A characteristic polynomial for hard-core bosons on a triangle with a tail

The bonds ⟨ij⟩ are 1–2, 1–3, 2–3, 3–4. N bosons, at most one to a site, have H = Σ [V nᵢnⱼ − t(bᵢ†bⱼ + bⱼ†bᵢ)]. Enclose the lowest eigenvalue E₀ for
  (a) N = 2; t = 1 on 3–4 and 2 elsewhere; V = 8 on 3–4 and −4 elsewhere
  (b) N = 2; t = 1; V = 8
  (c) N = 2; t = 1; V = −1
  (d) N = 2; t = 1 on 1–2, 3–4 and 3 elsewhere; V = 8

Bounds are rounded outwards (lower ones down, upper ones up). Percentages come from the rounded numbers as printed.

(a) No off-diagonal element is positive, so by Perron–Frobenius some ground state is nonnegative and has every symmetry. Up to the site permutation (1 2), the amplitudes (with their weights) are ψ₁ on 1100 (1), ψ₂ on 1010 (2), ψ₃ on 1001 (2), ψ₄ on 0011 (1). The weight w counts the configurations that share an amplitude. H is symmetric for the squared norm Σ wψ², and ⟨H⟩ = Σ wψ(Hψ)/Σ wψ². On the amplitudes, H acts as
  (Hψ)₁ = −4ψ₁ − 4ψ₂
  (Hψ)₂ = −2ψ₁ − 6ψ₂ − ψ₃
  (Hψ)₃ = −ψ₂ − 2ψ₃ − 2ψ₄
  (Hψ)₄ = −4ψ₃ + 8ψ₄
The sums of the principal minors, size by size, are −4 − 6 − 2 + 8 = −4; 16 + 8 − 32 + 11 − 48 − 24 = −69; −28 + 128 + 96 + 136 = 332; −352. So q(x) = det(x − H) = x⁴ + 4x³ − 69x² − 332x − 352.

Expand about a whole number just below the spectrum: q(−9 + u) = u⁴ − 32u³ + 309u² − 1034u + 692. The roots u are real because H is Hermitian, and positive because the signs alternate. With cₖ the coefficient of uᵏ, Σ 1/u = −c₁/c₀ and Σ 1/u² = (c₁² − 2c₀c₂)/c₀², and each sum exceeds the term of the lowest root. Σ 1/u = 517/346 gives E₀ ≥ −8.3308 (Newton's step), and Σ 1/u² = (1034² − 2·692·309)/692² gives E₀ ≥ −9 + 692/√641500 ≥ −8.1361. The quotient of the sums is a weighted mean of the roots, so E₀ ≤ −9 + 1034·692/641500 ≤ −7.8846. The trial state ψ = (6, 6, 1, 0) has Hψ = (−48, −49, −8, −4) and ⟨H⟩ = (−288 − 588 − 16)/(36 + 72 + 2) = −446/55 ≤ −8.1090.

Hence −8.1361 ≤ E₀ ≤ −8.1090, a gap of 0.66% of the trial energy's depth below the best unsymmetrized configuration (at −4). Numerically (uncertified) E₀ ≈ −8.1197, so the lower bound has 61% of the slack.

(b) Now
  (Hψ)₁ = 8ψ₁ − 2ψ₂
  (Hψ)₂ = −ψ₁ + 7ψ₂ − ψ₃
  (Hψ)₃ = −ψ₂ − ψ₃ − ψ₄
  (Hψ)₄ = −2ψ₃ + 8ψ₄
The minors add to 8 + 7 − 1 + 8 = 22; 54 − 8 + 64 − 8 + 56 − 10 = 148; −62 + 432 − 80 − 78 = 212; −604. So q(x) = x⁴ − 22x³ + 148x² − 212x − 604.

Now q(−2 + u) = u⁴ − 30u³ + 304u² − 1100u + 604. Σ 1/u = 275/151 gives E₀ ≥ −1.4510, and Σ 1/u² = (1100² − 2·604·304)/604² gives E₀ ≥ −2 + 604/√842768 ≥ −1.3421. Their quotient gives E₀ ≤ −2 + 1100·604/842768 ≤ −1.2116. The trial state ψ = (0, 1, 9, 2) has Hψ = (−2, −2, −12, −2) and ⟨H⟩ = (−4 − 216 − 4)/(2 + 162 + 4) = −4/3 ≤ −1.3333.

Hence −1.3421 ≤ E₀ ≤ −1.3333, a gap of 0.66% of the trial energy's depth below the best unsymmetrized configuration (at 0). Numerically E₀ ≈ −1.33730, so the lower bound has 55% of the slack.

(c) Now
  (Hψ)₁ = −ψ₁ − 2ψ₂
  (Hψ)₂ = −ψ₁ − 2ψ₂ − ψ₃
  (Hψ)₃ = −ψ₂ − ψ₃ − ψ₄
  (Hψ)₄ = −2ψ₃ − ψ₄
The minors add to −1 − 2 − 1 − 1 = −5; 1 + 1 + 1 + 2 − 1 = 4; 1 + 1 + 3 = 5; −1. So q(x) = x⁴ + 5x³ + 4x² − 5x − 1.

Now q(−4 + u) = u⁴ − 11u³ + 40u² − 53u + 19. Σ 1/u = 53/19 gives E₀ ≥ −3.6416, and Σ 1/u² = (53² − 2·19·40)/19² gives E₀ ≥ −4 + 19/√1289 ≥ −3.4708. Their quotient gives E₀ ≤ −4 + 53·19/1289 ≤ −3.2187. The trial state ψ = (7, 8, 5, 4) has Hψ = (−23, −28, −17, −14) and ⟨H⟩ = (−161 − 448 − 170 − 56)/(49 + 128 + 50 + 16) = −835/243 ≤ −3.4362.

Hence −3.4708 ≤ E₀ ≤ −3.4362, a gap of 1.4% of the trial energy's depth below the best unsymmetrized configuration (at −1). Numerically E₀ ≈ −3.4383, so the lower bound has 94% of the slack.

(d) Now
  (Hψ)₁ = 8ψ₁ − 6ψ₂
  (Hψ)₂ = −3ψ₁ + 7ψ₂ − ψ₃
  (Hψ)₃ = −ψ₂ − ψ₃ − 3ψ₄
  (Hψ)₄ = −6ψ₃ + 8ψ₄
The minors add to 8 + 7 − 1 + 8 = 22; 38 − 8 + 64 − 8 + 56 − 26 = 116; −46 + 304 − 208 − 190 = −140; −1052. So q(x) = x⁴ − 22x³ + 116x² + 140x − 1052.

Now q(−3 + u) = u⁴ − 34u³ + 368u² − 1258u + 247. Σ 1/u = 1258/247 gives E₀ ≥ −2.8037, and Σ 1/u² = (1258² − 2·247·368)/247² gives E₀ ≥ −3 + 247/√1400772 ≥ −2.7914. Their quotient gives E₀ ≤ −3 + 1258·247/1400772 ≤ −2.7781. The trial state ψ = (1, 1, 9, 5) has Hψ = (2, −5, −25, −14) and ⟨H⟩ = (2 − 10 − 450 − 70)/(1 + 2 + 162 + 25) = −264/95 ≤ −2.7789.

Hence −2.7914 ≤ E₀ ≤ −2.7789, a gap of 0.45% of the trial energy's depth below the best unsymmetrized configuration (at 0). Numerically E₀ ≈ −2.7911, so the upper bound has 98% of the slack.